Boundary terms in a cluster bound for the t–J model on the chain at n = 2/5

Spin-½ electrons move on an infinite one-dimensional lattice, and the operators c are projected so that no site is doubly occupied. The bonds are j–(j+1). Each site has two bonds.

  H = Σ_bonds [−t T_ij + J(S_i·S_j − (1/4) n_i n_j)],

with T_ij = Σ_σ (c†_iσ c_jσ + h.c.), n_i = n_i↑ + n_i↓ and S_i the spin at i. Here t = 1 and J = 0.5. There are n = 2/5 electrons per site, and e is the ground-state energy per site.

Take 5 consecutive sites, numbered 1 to 5. Which equalities between the means of equivalent operators raise its lower bound on e most, starting from equal weights?

Bounds are rounded outwards (lower ones down, upper ones up). Gaps and percentages come from the printed numbers.

Averaging a ground state over the lattice's symmetries keeps its energy and gives equivalent terms equal means. So if a cluster operator h has the same total coefficient, for each type of term, as one cell of H − μ Σ n_i, then e − 0.4μ = ⟨h⟩, which is at least the lowest level λ of h over all sectors of particle number and Sᶻ. Each bound has its own best μ, and a cluster's means refer to a mixture of the lowest states of h with the right density. The cluster has the bonds 12 23 34 45. Equal weights give
  h = −0.25(T_12 + T_23 + T_34 + T_45) + 0.125(S_1·S_2 + S_2·S_3 + S_3·S_4 + S_4·S_5) − (1/32)(n_1 n_2 + n_2 n_3 + n_3 n_4 + n_4 n_5) − μ[0.2(n_1 + n_2 + n_3 + n_4 + n_5)],
and e ≥ −0.7106 at μ ≈ −0.31. The largest sector has 30 states. Some of the means that should agree are (uncertified)
  T_12 0.744, T_23 0.614;
  S_1·S_2 −0.012, S_2·S_3 −0.084;
  n_1 n_2 0.015, n_2 n_3 0.112;
  n_1 0.300, n_2 0.504, n_3 0.392.

Upper bounds come from trial states. Uncorrelated sites, filled at random, have energy −0.02. A Fermi sea with one fixed spin direction on each site (a net spin of 0.20 per site) gives e ≤ −0.6054. Matrix-product states of bond dimension 16, 40 and 100 give e ≤ −0.6307, −0.6317 and −0.6318. A gap is the distance from a lower bound to −0.6318, relative to the energy −0.02 + 0.6318 = 0.6118 gained over the uncorrelated sites.

If operators F and G are equivalent in the lattice, a multiple of F − G may be added to h, and the best one forces ⟨F⟩ = ⟨G⟩. Below, operators are averaged over the permutations generated by (1 5)(2 4). We write S_ij = ½ c†_i σ c_j + h.c. (σ being the Pauli matrices). For the five types of operator whose means disagree most, among simple ones on up to three orbitals, imposing just the most violated relation gives
  n_2 T_34 − n_1 T_23, with mean 0.258: e ≥ −0.6775;
  n_2 − n_1, with mean 0.204: e ≥ −0.6950;
  S_1·S_23 − S_2·S_34, with mean 0.193: e ≥ −0.6906;
  n_2 n_4 − n_1 n_3, with mean 0.159: e ≥ −0.6926;
  n_2 T_35 − n_1 T_24, with mean 0.154: e ≥ −0.6862.
Each step below makes such trials and keeps the best, reoptimizing all coefficients.
step | F | G | ⟨F⟩, ⟨G⟩ before | both after | lower bound | its rise as a share of the starting gap
1 | n_2 T_34 | n_1 T_23 | 0.330, 0.072 | 0.182 | −0.6775 | 42%
2 | T_12 | T_23 | 0.657, 0.636 | 0.645 | −0.6773 | 0.3%
3 | T_13 | T_24 | 0.508, 0.499 | 0.504 | −0.6773 | 0%

Steps 1 and 3 bring in operators that h did not contain. Rounded to three decimals, the final certificate, at μ = −0.798, adds to h
  0.233(n_2 T_34 − n_1 T_23) + 0.012(T_12 − T_23) + 0.017(T_13 − T_24).
With 0, 1, 2, … electrons the lowest levels are about 0.00, −0.28, −0.358, −0.350, −0.01, 0.43. The proved minimum gives e ≥ −0.3581 − 0.798 × 0.4 = −0.6773.

Optimizing the weights of H's terms imposes 5 relations and gives −0.6773. Whole families add next to nothing to that. The trials were of T_ij, n_i n_j, S_i·S_j, n_k T_ij, S_k·S_ij, n_k n_i n_j and n_k S_i·S_j, alone and in combination.

The gap 0.0455 of the best bound splits among the terms of H by the difference of their uncertified means:
term | coefficient per site | mean in the bound | in the best trial state | part of the gap
T_ij | −1 | 0.6448 | 0.6025 | 0.042
S_i·S_j | 0.5 | −0.0487 | −0.0395 | 0.005
n_i n_j | −0.125 | 0.0649 | 0.0766 | −0.001

Result: −0.6773 ≤ e ≤ −0.6318, a gap of 7.4%. The lower bound comes from step 3, as worked above. The best mean-field energy found, −0.6054, is too high by 0.0264 to 0.0719.